Temple's bound by hand for the lowest Pᵉ level of charges −1, −2, +7 with masses 4, 1, ∞

Particles 1, 2 and 3 have charges −1, −2, +7 and masses 4, 1, ∞, and move in continuous space. With ħ = 1,
H = p₁²/8 + p₂²/2 − 7/r₁ − 14/r₂ + 2/r₁₂,
where r₁ and r₂ are measured from particle 3.
The Pᵉ sector has L = 1 and even parity. It has no s orbitals, so its continuum starts at E∞ = −24.5, the 2p energy of the pair (1, 3). The pair (2, 3) has the same energy. Enclose its lowest level E₁ with a single exponential, relative to the binding energy B = E∞ − E₁.

Bounds are rounded outwards (lower ones down, upper ones up). Gaps and the final percentages come from the printed numbers.

The next level. Removing the positive term 2/r₁₂ lowers the first levels to −49 (2p2p), −35.3888… (2p3p), −35.3888… (3p2p) and −30.625 (2p4p). On 2p2p, 2p3p and 3p2p, r₁₂ has the matrix D ≈ [0.4049, −0.1160, −0.03478; −0.1160, 0.9151, −0.006340; −0.03478, −0.006340, 0.5824], and by Cauchy–Schwarz 1/r₁₂ is at least the operator that is D⁻¹ on them and 0 elsewhere (Bazley's projection). Adding 2D⁻¹ to their energies gives [−43.8456, 0.6556, 0.3149; 0.6556, −33.1197, 0.0639; 0.3149, 0.0639, −31.9352], with eigenvalues −43.89, −33.09 and −31.92. 2p4p and the higher states stay put, so, rounding down, E₂ ≥ −33.1. With no level in between, (H − E₁)(H + 33.1) ≥ 0, which is Temple's E₁ ≥ ⟨H⟩ − σ²/(−33.1 − ⟨H⟩) for a state with ⟨H⟩ < −33.1 and variance σ².

An uncorrelated function. Take φ = A exp(−14r₁ − 6.5r₂), with wⱼ = xⱼ + iyⱼ, A = w₁z₂ − z₁w₂ and θᵢ the angle at particle i:
Hφ/φ = −45.625 − 1/r₂ + 2/r₁₂.
Here ⟨1/r₂⟩ = 3.25 and ⟨1/r₁₂⟩ ≈ 2.8042, so ⟨H⟩ ≈ −45.62500 − 3.25000 + 5.60840 = −43.2666. Also ⟨1/r₁₂²⟩ ≈ 9.9155, ⟨1/r₂²⟩ = 169/12 and ⟨1/(r₂r₁₂)⟩ ≈ 10.964. The covariances of 1/r₂ and 1/r₁₂ are
[3.521, 1.850; 1.850, 2.052].
Weighted by the coefficients in Hφ/φ, the diagonal gives 3.52 + 8.21 and the cross terms −7.40, so σ² ≈ 4.33. Subtracting 4.33/10.1666 gives −43.693 ≤ E₁ ≤ −43.2666.

A correlated function. Take φ = A exp(−14r₁ − 7r₂ + 0.55r₁₂):
Hφ/φ = −49.1890625 + 0.625/r₁₂ + 1.925 cos θ₁ + 3.85 cos θ₂.
Here ⟨1/r₁₂⟩ ≈ 2.745703, ⟨cos θ₁⟩ ≈ 0.4315290 and ⟨cos θ₂⟩ ≈ 0.8630580, so ⟨H⟩ ≈ −49.1890625 + 1.7160644 + 0.8306933 + 3.3227733 = −43.3195315, which rounds up to −43.3195. The covariances of 1/r₁₂, cos θ₁ and cos θ₂ are
[1.9290, −0.062567, −0.12513; −0.062567, 0.16156, −0.017876; −0.12513, −0.017876, 0.033732].
Weighted by the coefficients in Hφ/φ, the diagonal gives 0.75352 + 0.59868 + 0.49999 and the cross terms −1.01771, so σ² ≈ 0.834. Subtracting 0.834/10.2195 gives −43.4012 ≤ E₁ ≤ −43.3195.

For scale, a separate calculation with 91 Hylleraas terms gives −43.351115 ≤ E₁ ≤ −43.351091, whose upper end gives B ≈ 18.9. These are several choices of exp(−αr₁ − βr₂ + γr₁₂), some tuned on a coarse grid:
choice | α, β, γ | E₁ ≤ | σ² | E₁ ≥ | gap/B
hydrogenic | 14, 7, 0 | −43.0658 | 9.06 | −43.975 | 0.048
tuned for ⟨H⟩ at γ = 0 | 13.5, 6.5, 0 | −43.2825 | 4.44 | −43.719 | 0.023
tuned for Temple at γ = 0 | 14, 6.5, 0 | −43.2666 | 4.33 | −43.693 | 0.023
tuned for ⟨H⟩ | 13.5, 6.5, 0.25 | −43.3256 | 2.16 | −43.537 | 0.011
tuned for Temple | 14, 7, 0.55 | −43.3195 | 0.834 | −43.4012 | 0.0043
exact cusps | 14, 7, 0.8 | −43.3097 | 1.718 | −43.4780 | 0.0089

One more term, ψ = (1 + t f) A exp(−14r₁ − 7r₂ + 0.55r₁₂), with t chosen for the lower bound:
f | t | E₁ ≤ | σ² | E₁ ≥ | gap/B
r₁₂² | −0.077 | −43.30817 | 0.916 | −43.3980 | 0.0048
r₁r₂ cos θ₃ | 0.45 | −43.3259 | 0.576 | −43.3823 | 0.0030
(r₁ − r₂)² | 0.11 | −43.32707 | 0.727 | −43.3982 | 0.0038
r₂ | 0.096 | −43.331529 | 0.63304 | −43.3935 | 0.0033
r₂² | 0.33 | −43.33298 | 0.577 | −43.3894 | 0.0030
(r₁₂ − r₂) | −0.059 | −43.3220 | 0.767 | −43.3971 | 0.0040
The table leaves out f = r₁₂, r₁r₂ and r₁, each of which removes under 3% of the lower bound's error. For f = r₁r₂ cos θ₃, in Lehmann's form, E₁ ≥ −33.1 + ‖(H + 33.1)ψ‖²/⟨ψ|H + 33.1|ψ⟩ ≈ −33.1 − (105.273 − 1.13016t + 0.680067t²)/(10.2195 − 0.0259733t − 0.0273262t²), which at t = 0.45 is at least −43.3823.

Measured from −43.351091, that function's upper bound is 0.13% of B higher and its lower bound 0.17% lower, against 30% without repulsion. Bazley's small matrix itself gives E₁ ≥ −43.9, which is 2.9% lower.